Whole electrons as constraints: GeS as its bond stretches, (8e, 7o)

The bond length is set to r = 2.02, 2.9, 3.4 and 4 Å. At each point H is the Coulomb Hamiltonian of 8 electrons in the 7 active orbitals of a ¹A₁ CASSCF/def2-SVP solution, with 20 inner orbitals (11 a₁, 1 a₂, 4 b₁, 4 b₂) kept full. This finite model is defined by its integrals in double precision, and its lower bounds say nothing about the continuum.

The active orbitals are rotated to diagonalize their Löwdin population on one side of the bond, A (S), assigned to A if that exceeds ½, and made natural within each side. At 4 Å, A has orbitals 1, 2 and 3 of these (C2v labels):
1 (a₁): S 3pσ
2 (b₁): S 3pπ
3 (b₂): S 3pπ
4 (a₁): Ge 4sσ
5 (b₂): Ge 4pπ
6 (b₁): Ge 4pπ
7 (a₁): Ge 4pσ

E(r) is H's lowest singlet eigenvalue, in millihartree (mEh) from −2472.612 hartree, and the stretching energy is E(4 Å) − E(2.02 Å). Do the density-matrix lower bounds share out fractions of an electron, and what does it buy to forbid that?

Energy bounds are rounded outwards (lower ones down, upper ones up). The gaps and percentages that follow come from the printed numbers.

⟨H⟩ is linear in the one- and two-electron density matrices (the moments), so its minimum under conditions that every state obeys is a lower bound, here certified in interval arithmetic. The minimizing moments are called the optimum. With annihilators a, occupations n = a†a and their total N, ⟨B†B⟩ ≥ 0 for any linear combination B of monomials aa (D), a†a† (Q) or a†a (G). For aaa (T1) or a†aa (T2), the three-electron terms cancel in ⟨B†B + BB†⟩ ≥ 0. The moments are spin-invariant, and obey the sum rules ⟨X(N − 8)⟩ = ⟨XS_z⟩ = 0 for X = 1 or a†a.

A count K, meaning a sum of occupations with integer coefficients, has integer eigenvalues, so ⟨(K − j)(K − j − 1)⟩ ≥ 0 for every whole j. This cut is linear in the moments. It says that if ⟨K⟩ has the fractional part f, then K's variance is at least f(1 − f), where G only asks for 0.

Full CI gives a numerically exact trial state Ψ, and a stretching energy of 177.072 mEh. Each lower bound below is followed by its gap to the trial energy, as a share of that. N_A counts the active electrons on A, and is listed by its mean and variance (rounded and uncertified). A ! marks a variance that no state could have.
r | E ≤ | N_A in Ψ | E ≥ by DQG | its N_A | E ≥ by DQG+T1+T2 | its N_A
2.02 Å | 0.478 | 4.180, 0.682 | −5.90 (3.6%) | 4.173, 0.644 | 0.075 (0.23%) | 4.178, 0.677
2.9 Å | 109.03 | 4.160, 0.354 | 93.56 (8.7%) | 4.149, 0.287 | 105.90 (1.8%) | 4.156, 0.327
3.4 Å | 155.73 | 4.078, 0.189 | 139.23 (9.3%) | 4.104, 0.159 | 150.92 (2.7%) | 4.102, 0.170
4 Å | 177.55 | 4.011, 0.051 | 167.41 (5.7%) | 4.079, 0.065 ! | 174.48 (1.7%) | 4.080, 0.051 !
So at 4 Å, DQG and DQG+T1+T2 share the charge between the sides as no state or mixture of states could.

At 4 Å, Ψ has the leading weights |2112110⟩ 0.411, |1212101⟩ 0.262, |1122011⟩ 0.262, |1112111⟩ 0.015 (digits are occupations), and the mean occupations 1.44, 1.28, 1.28, 1.97, 0.72, 0.72, 0.57. The DQG optimum has 1.41, 1.33, 1.33, 1.95, 0.69, 0.69, 0.60. A search over coefficients 0 and ±1 now adds, at first one at a time, cuts that are violated by over 0.001 (n with no arrow counts both spins). Each line describes the optimum under the cuts above it, only the first few are shown, and a sum marked ≈ was taken before rounding. From DQG, each line's cut is the best of up to six tried, except an opening one for N_A.

From DQG, where E ≥ 167.41:
K = N_A = n₁ + n₂ + n₃ has the mean 4.0789 and the variance 0.0654, below 0.0789×0.9211 = 0.0727 (in Ψ, 4.0109 and 0.0507). Imposing ⟨(K − 4)(K − 5)⟩ ≥ 0 gains next to nothing.
K = n₂ + n₃ − n₇↑ has the mean 2.361 and the variance 0.194, below 0.361×0.639 = 0.231 (in Ψ, 2.284 and 0.233). Imposing ⟨(K − 2)(K − 3)⟩ ≥ 0 gives E ≥ 167.64, with 2.3% of the gap closed so far.
K = n₄↑ + n₅↓ − n₄↓ has the mean 0.331 and the variance 0.211, below 0.331×0.669 = 0.221 (in Ψ, 0.362 and 0.231). Imposing ⟨K(K − 1)⟩ ≥ 0 gives E ≥ 168.21, with 7.9% of the gap closed so far.
K = n₂ + n₃ has the mean 2.690 and the variance 0.197, below 0.690×0.310 = 0.214 (in Ψ, 2.570 and 0.250). Imposing ⟨(K − 2)(K − 3)⟩ ≥ 0 gives E ≥ 168.25, with 8.3% of the gap closed so far.

From DQG+T1+T2, where E ≥ 174.48:
K = N_A = n₁ + n₂ + n₃ has the mean 4.080 and the variance 0.051, below 0.080×0.920 = 0.074 (in Ψ, 4.011 and 0.051). Imposing ⟨(K − 4)(K − 5)⟩ ≥ 0 gives E ≥ 174.60, with 3.9% of the gap closed.
K = n₁↑ + n₂ + n₃ has the mean 3.3275 and the variance 0.2186, below 0.3275×0.6725 = 0.2202 (in Ψ, 3.2903 and 0.2235). Imposing ⟨(K − 3)(K − 4)⟩ ≥ 0 gains next to nothing.

At 2.9 Å, the orbitals are 1 [S 3pπ, b₁], 2 [S 3pπ, b₂], 3 [S 3pσ, a₁], 4 [Ge 4sσ, a₁], 5 [Ge 4pσ, a₁], 6 [Ge 4pπ, b₁] and 7 [Ge 4pπ, b₂], with the first 3 on A. Ψ has the leading weights |1212110⟩ 0.221, |2112101⟩ 0.221, |1122011⟩ 0.156, |1222010⟩ 0.096, and the mean occupations 1.42, 1.42, 1.33, 1.97, 0.68, 0.59, 0.59. The DQG optimum has 1.40, 1.40, 1.36, 1.95, 0.66, 0.62, 0.62.

From DQG, where E ≥ 93.56:
K = n₄↑ + n₆↓ − n₄↓ has the mean 0.3112 and the variance 0.2079, below 0.3112×0.6888 = 0.2144 (in Ψ, 0.2968 and 0.2116). Imposing ⟨K(K − 1)⟩ ≥ 0 gives E ≥ 93.70, with 0.9% of the gap closed.
K = n₄↑ + n₇↓ − n₄↓ has the mean 0.3120 and the variance 0.2073, below 0.3120×0.6880 = 0.2147 (in Ψ, 0.2968 and 0.2116). Imposing ⟨K(K − 1)⟩ ≥ 0 gives E ≥ 93.92, with 2.3% of the gap closed so far.

The lower bounds after up to 30 such cuts each (at most 12 a round), with the share of each gap that the cut for N_A alone closes, and that all of them close (– if the search found none violated by over 0.001 at the start, or there was no gap):
r | DQG and cuts | N_A alone | all cuts | DQG+T1+T2 and cuts | N_A alone | all cuts
2.02 Å | −5.89 (3.6%) | – | 0.2% | 0.075 (0.23%) | – | –
2.9 Å | 94.03 (8.5%) | – | 3.0% | 105.90 (1.8%) | – | –
3.4 Å | 140.55 (8.6%) | – | 8.0% | 150.92 (2.7%) | – | –
4 Å | 169.26 (4.7%) | 0.1% (E ≥ 167.42) | 18% | 174.60 (1.7%) | 3.9% (E ≥ 174.60) | 3.9%

At 4 Å, DQG with cuts (3.2 s, the whole search included) is still looser than DQG+T1+T2 without (0.8 s). In this orbital space the stretching energy is at least 167.41 − 0.478 = 166.932 mEh by DQG, and at least 174.60 − 0.478 = 174.122 by DQG+T1+T2 and cuts.